Rabi model: fourth level of a sector

A doublet (σz = ±1, σ₊ = σ₋† = |↑⟩⟨↓|) couples to an untruncated oscillator a. In units of a's quantum,
H = a†a + 0.1σz + 0.8(a + a†)(σ₊ + σ₋).
Enclose the fourth-lowest eigenvalue E among the states that H connects to |0,↓⟩ (no quanta).

Bounds are rounded outwards (lower ones down, upper ones up). Gaps come from the printed numbers.

aσ₊ annihilates |0,↓⟩, and a†σ₊ and a†σ₋ alternately generate |0,↓⟩, |1,↑⟩, |2,↓⟩, |3,↑⟩, |4,↓⟩, …. In this chain d(n) = ⟨n|H|n⟩ and β(n) = ⟨n−1|H|n⟩², counting sites from 0.
|2j,↓⟩: d(2j) = 2j − 0.1, β(2j) = 0.64(2j).
|2j+1,↑⟩: d(2j+1) = (2j+1) + 0.1 = 2j + 1.1, β(2j+1) = 0.64(2j+1).
Thus d = −0.1, 1.1, 1.9, 3.1, 3.9, 5.1, 5.9, 7.1, … and β = 0, 0.64, 1.28, 1.92, 2.56, 3.2, 3.84, 4.48, ….

For any weight q > 0, a link can lower the energy by at most qψ(n)² + (β/q)ψ(n−1)², by a completed square. So H ≥ diag R, with R(n) = d(n) − q(n) − β(n+1)/q(n+1) and q(0) = 0. For the tail, q(2j) = 0.4(2j) and q(2j+1) = 0.4(2j+1) give
R(2j) = 2j − 0.1 − 0.4(2j) − 1.6 = 1.2j − 1.7,
R(2j+1) = 2j + 1.1 − 0.4(2j+1) − 1.6 = 1.2j − 0.9.
Beyond site 11, R(n) ≥ R(12) = 5.5 ≥ x = 2.37, so there the pivots of H − x, eliminated inwards by p(n) = d(n) − x − β(n+1)/p(n+1), are at least q(n). From q(12) = 4.8, rounding down:
p(11): 8.73 − 7.68/4.8 → 7.13
p(10): 7.53 − 7.04/7.13 → 6.542
p(9): 6.73 − 6.4/6.542 → 5.751
p(8): 5.53 − 5.76/5.751 → 4.528
p(7): 4.73 − 5.12/4.528 → 3.599
p(6): 3.53 − 4.48/3.599 → 2.285
p(5): 2.73 − 3.84/2.285 → 1.049
p(4): 1.53 − 3.2/1.049 → −1.521
p(3): 0.73 + 2.56/1.521 → 2.413
p(2): −0.47 − 1.92/2.413 → −1.266
p(1): −1.27 + 1.28/1.266 → −0.259
p(0): −2.47 + 0.64/0.259 → 0.001
With three negative pivots, Sylvester's law of inertia allows at most three levels below x, so E ≥ 2.37.

Cutting the chain after site 11 can only raise each level (Ritz). At x = 2.372, rounding up:
p(11): 8.728 → 8.728
p(10): 7.528 − 7.04/8.728 → 6.722
p(9): 6.728 − 6.4/6.722 → 5.776
p(8): 5.528 − 5.76/5.776 → 4.531
p(7): 4.728 − 5.12/4.531 → 3.599
p(6): 3.528 − 4.48/3.599 → 2.284
p(5): 2.728 − 3.84/2.284 → 1.047
p(4): 1.528 − 3.2/1.047 → −1.528
p(3): 0.728 + 2.56/1.528 → 2.404
p(2): −0.472 − 1.92/2.404 → −1.27
p(1): −1.272 + 1.28/1.27 → −0.264
p(0): −2.472 + 0.64/0.264 → −0.047
Four are negative, so E < 2.372.

Likewise, with more digits and enough sites to converge, for levels 1 to 5:
level | uncoupled | lower | upper
1 | −0.1 | −0.6723 | −0.6722
2 | 1.1 | 0.3169 | 0.3170
3 | 1.9 | 1.3823 | 1.3824
4 | 3.1 | 2.3703 | 2.3704
5 | 3.9 | 3.3316 | 3.3317
Levels 4 and 5 stay at least 0.961 apart.

Levels 3 to 5 have the mean spacing D ≈ 0.975. Each row is a separate certificate, whose pivots keep more digits than the worked ones.
last site kept | lower (pivots) | upper (chain cut there) | gap/D | time
3 | 0.70 (tail) | 4.16 | 3.5 | 3 ms
4 | 1.50 (tail) | 3.15 | 1.7 | 4 ms
6 | 2.30 | 2.51 | 0.22 | 3 ms
9 | 2.3686 | 2.3721 | 0.0036 | 3 ms
11 | 2.370285 | 2.370344 | 6.1e-5 | 5 ms
14 | 2.370314773 | 2.370314814 | 4.2e-8 | 4 ms
(tail): set by the least R further out.

The uncertified eigenvector's largest weights are 24% on |1,↑⟩, 20% on |5,↑⟩ and 19% on |2,↓⟩, with ⟨a†a⟩ ≈ 3.46 and ⟨σz⟩ ≈ 0.110.